The spin of six strongly repelling electrons on a seven-site cluster with 15 bonds

The seven sites have one orbital each, and the 15 bonds are 1–2–…–7, 1–3, 1–4, 1–6, 1–7, 2–7, 3–6, 3–7, 4–6 and 4–7. The Hamiltonian is H = −t Σ hᵢⱼ + U Σ nᵢ↑nᵢ↓, where hᵢⱼ = Σσ (c†ᵢσ cⱼσ + h.c.) hops along a bond. Here t = −1, so energies are in units of |t|.

This finite Hubbard model holds six electrons, and E(S) is its lowest energy with total spin S. Which spin does the ground state have at large U, and from which U on can that be proved?

Each U that suffices for the proof is rounded up, as are bounds marked ≤, and any U up to which a trial state wins is rounded down. Ratios and percentages come from the printed numbers.

The one-electron levels are −2.134889, −1 (three times), −0.551342, 1.115160 and 4.571071. The fully polarized state fills the lowest six, for an energy of −4.5711 at any U. There is one hole, and the product of the matrix elements −t is positive around every loop, so Nagaoka's theorem puts that state among the lowest at U = ∞. Let T be the hopping, P project on states with no doubly occupied site, and Q = 1 − P. At U = ∞ only PTP is left.

S | multiplets in P | in Q | lowest of T | lowest of PTP
0 | 35 | 455 | −8.2698 | −3.4993
1 | 63 | 525 | −8.2698 | −4.2118
2 | 35 | 105 | −7.8211 | −4.4937
3 | 7 | 0 | −4.5711 | −4.5711

The septet wins at U = ∞, and since that state feels no repulsion, its energy E* ≈ −4.5711 is an upper bound at every U. For another spin, let γ be the height of PTP above E*, and κ the depth of T below E*, so that Q(H − E*)Q ≥ U − κ. With B = QTP, the Schur complement shows that this spin lies above E* once U > κ + ‖B(PTP − E*)⁻¹B†‖, and more crudely once U > κ + ‖B‖²/γ. For S = 2 the crude value is about 3.2500 + 17.72/0.0774. Keeping all of QHQ gives the exact U at which the spin passes E*. Each value is rounded up and verified (0.2 s in all), and covers every larger U.

S | κ | γ | ‖B‖² | U that suffices: crude | with the resolvent | with all of QHQ
0 | 3.6987 | 1.0718 | 28.46 | 30.3 | 17.3 | 11.5
1 | 3.6987 | 0.3593 | 24.96 | 73.2 | 29.7 | 24.4
2 | 3.2500 | 0.0774 | 17.72 | 233 | 56.2 | 51.7

So the ground state is a septet for every U ≥ 51.7. The crude test asks for 4.5 times that, and the resolvent for 1.09 times. Trial states show where full polarization fails. Moving the top electron to the lowest orbital with its spin reversed gains 3.2500, and costs U times the double occupancy Σ⟨nᵢ↑⟩⟨nᵢ↓⟩ = 3×0.779×0.097 + 0.652×0.191 + 2×0.713×0.180 + 0.586×0.158 ≈ 0.700. A Gutzwiller factor g on the doubly occupied amplitudes trades one for the other.

g | ⟨T⟩ − E* ≤ | double occupancy ≤ | beats E* for U <
1 | −3.2500 | 0.70025 | 4.64
0.7 | −3.0667 | 0.53373 | 5.74
0.5 | −2.5608 | 0.36869 | 6.94
0.3 | −1.4819 | 0.17372 | 8.53
0.2 | −0.6940 | 0.08546 | 8.12
0.1 | 0.2064 | 0.02283 | never

The best state with one reversed spin beats E* up to U = 51.6. The threshold for full polarization therefore lies between 51.6 and 51.7. The table's best Gutzwiller state gets to 16% of the latter. Uncertified values of E(S) − E*, for the spins that depend on U, are:

U | S = 0 | S = 1 | S = 2
2 | −2.039 | −2.059 | −2.040
5 | −0.965 | −1.113 | −1.008
10 | −0.132 | −0.477 | −0.420
20 | 0.441 | −0.077 | −0.139
50 | 0.819 | 0.183 | −0.003
100 | 0.946 | 0.271 | 0.038
200 | 1.009 | 0.315 | 0.058

Other electron numbers N < 7 go the same way.

N | E* | other S | κ | γ | ‖B‖² | U with the resolvent | with all of QHQ
2 | −3.7469 (S = 0) | 1 | −0.6120 | 0.6120 | 0.00 | 0 | 0
3 | −4.5966 (S = 1/2) | 3/2 | −0.4617 | 0.4617 | 0.00 | 0 | 0
4 | −5.1349 (S = 2) | 0 | 1.1349 | 0.3694 | 25.97 | 12.2 | 7.78
4 | the same | 1 | 1.1349 | 0.1684 | 21.26 | 18.2 | 14
5 | −5.6862 (S = 5/2) | 1/2 | 1.5836 | 0.5233 | 26.06 | 12.8 | 7.76
5 | the same | 3/2 | 1.5836 | 0.2726 | 20.63 | 13.5 | 9.65